Quantum energy of scalar vibrations on the honeycomb lattice with third neighbours at T = 1/2

The infinite honeycomb lattice with third neighbours has sites A and B in each cell (r₁,r₂). With a bare letter meaning cell 0, the bonds of type 1 are the translates of A–B, A–B(−1,0) and A–B(0,−1); those of type 2 are the translates of A–B(−1,−1), A–B(−1,1) and A–B(1,−1). Each site has one displacement u, with mass 4 on A and 1 on B. Bonds have energy ½κ(u − u′)², with κ = 1 on type 1 and 2 on type 2. With ħ and Boltzmann's constant 1, bound W, the excess of the quantum over the classical mean energy per mode.

Bounds are rounded outwards (lower ones down, upper ones up), and the gaps between them come from the printed numbers. The factor by which the site weights grow is rounded up to a multiple of 1/2.

W is the mean of g = T(y coth y − 1), y = √x, over the eigenvalues x = ω² of D, the matrix of force constants with each row divided by the mass of its site. As a sum of 2Tx/(x + ν²) over Matsubara frequencies ν, g(x) has derivatives of alternating sign. The absolute entries of D map the site weights (1, 4) to (45/4, 45), at most 23/2 times as much, so x ≤ 23/2.

Site A has three springs of 2 to mass 1 and three springs of 1 to mass 1, so Dᵢᵢ = 9/4 and (D²)ᵢᵢ = (9/4)² + 3×1 + 3×1/4 = 141/16.
Site B has three springs of 2 to mass 4 and three springs of 1 to mass 4, so Dᵢᵢ = 9 and (D²)ᵢᵢ = 9² + 3×1 + 3×1/4 = 339/4.

For k = 0, 1, …, the moments mₖ = ⟨xᵏ⟩ begin 1, 45/8, 1497/32, 55485/128, 2110257/512, 80896725/2048. The means of (23/2 − x)xᵏ begin 47/8, 573/32, 13377/128, 442053/512, 16175097/2048, 606442461/8192.

A Gauss, Radau or Lobatto rule replaces the spectrum by a few weighted nodes with the same moments up to order K, fixing none, one or both ends of x's range as nodes. The others are the roots of a polynomial that is orthogonal under the weight which vanishes at those ends. The rule integrates a Hermite interpolant of g, whose remainder has one sign, so rules with a node at 0 give lower bounds and the others upper bounds.
K = 1: Lobatto gives (47/92) g(0) + (45/92) g(23/2), so W ≥ 0.586.
   Gauss gives g(45/8), so W ≤ 0.707.
K = 2: Radau gives (323/998) g(0) + (675/998) g(499/60), so W ≥ 0.643.
   Radau gives 0.6951 g(573/188) + (969/3178) g(23/2) ≈ 0.29732 + 0.36572, so W ≤ 0.664.
K = 3: Lobatto gives 0.2441 g(0) + 0.5417 g(4459/764) + 0.2142 g(23/2) ≈ 0 + 0.3940 + 0.2569, so W ≥ 0.6509.
   Gauss, from the roots of 4x² − 45x + 66, gives 0.5000 g((45 − √969)/8) + 0.5000 g((45 + √969)/8) ≈ 0.13014 + 0.52444, so W ≤ 0.6546.
K = 4: Radau, from the roots of 14212x² − 165285x + 279408, gives 0.0520207 g(0) + 0.459036 g(2.05280) + 0.4889436 g(9.577159) ≈ 0 + 0.13905 + 0.51520, so W ≥ 0.65425.
   Radau, from the roots of 40052x² − 437049x + 619602, gives 0.48938 g(1.6747) + 0.471445 g(9.2373) + 0.0391772 g(23/2) ≈ 0.12343 + 0.48400 + 0.04699, so W ≤ 0.65442.
K = 5: Lobatto, from the roots of 826136x² − 9319410x + 14557929, gives 0.02980 g(0) + 0.47066543 g(1.8731391) + 0.47849604 g(9.4075823) + 0.02103368 g(23/2) ≈ 0 + 0.13134579 + 0.49775574 + 0.02522845, so W ≥ 0.654329.
   Gauss, from the roots of 10336x³ − 174420x² + 813099x − 894510, gives 0.4657170 g(1.593229) + 0.068566 g(45/8) + 0.4657170 g(9.656771) ≈ 0.1122500 + 0.0484549 + 0.4936563, so W ≤ 0.654362.

Gaps are relative to the last row's midpoint, W ≈ 0.654.
K | W ≥ | W ≤ | gap/W
6 | 0.6543368 | 0.6543419 | 0.00078%
7 | 0.65433836 | 0.65433927 | 0.00014%
8 | 0.654339065 | 0.654339162 | 1.5×10⁻⁵%
These rules and 20 exact moments took 0.05 s. The Wigner–Kirkwood series begins 15/16 − 499/960 + 411/896 − 234473/537600 ≈ 0.4403. Over a range of T, K = 8 gives:
T | W ≥ | W ≤
2 | 0.226676 | 0.226677
1 | 0.415366 | 0.415367
1/2 | 0.654339 | 0.654340
1/4 | 0.852052 | 0.852087
1/8 | 0.97177 | 0.97234

Taking diagonal elements on A alone, with moments 1, 9/4, 141/16, 3969/64, 145701/256, 5742009/1024, …, bounds its kinetic energy per coordinate: 0.406144094 ≤ ⟨p²/2m⟩ ≤ 0.406144138, where classically it is 1/4.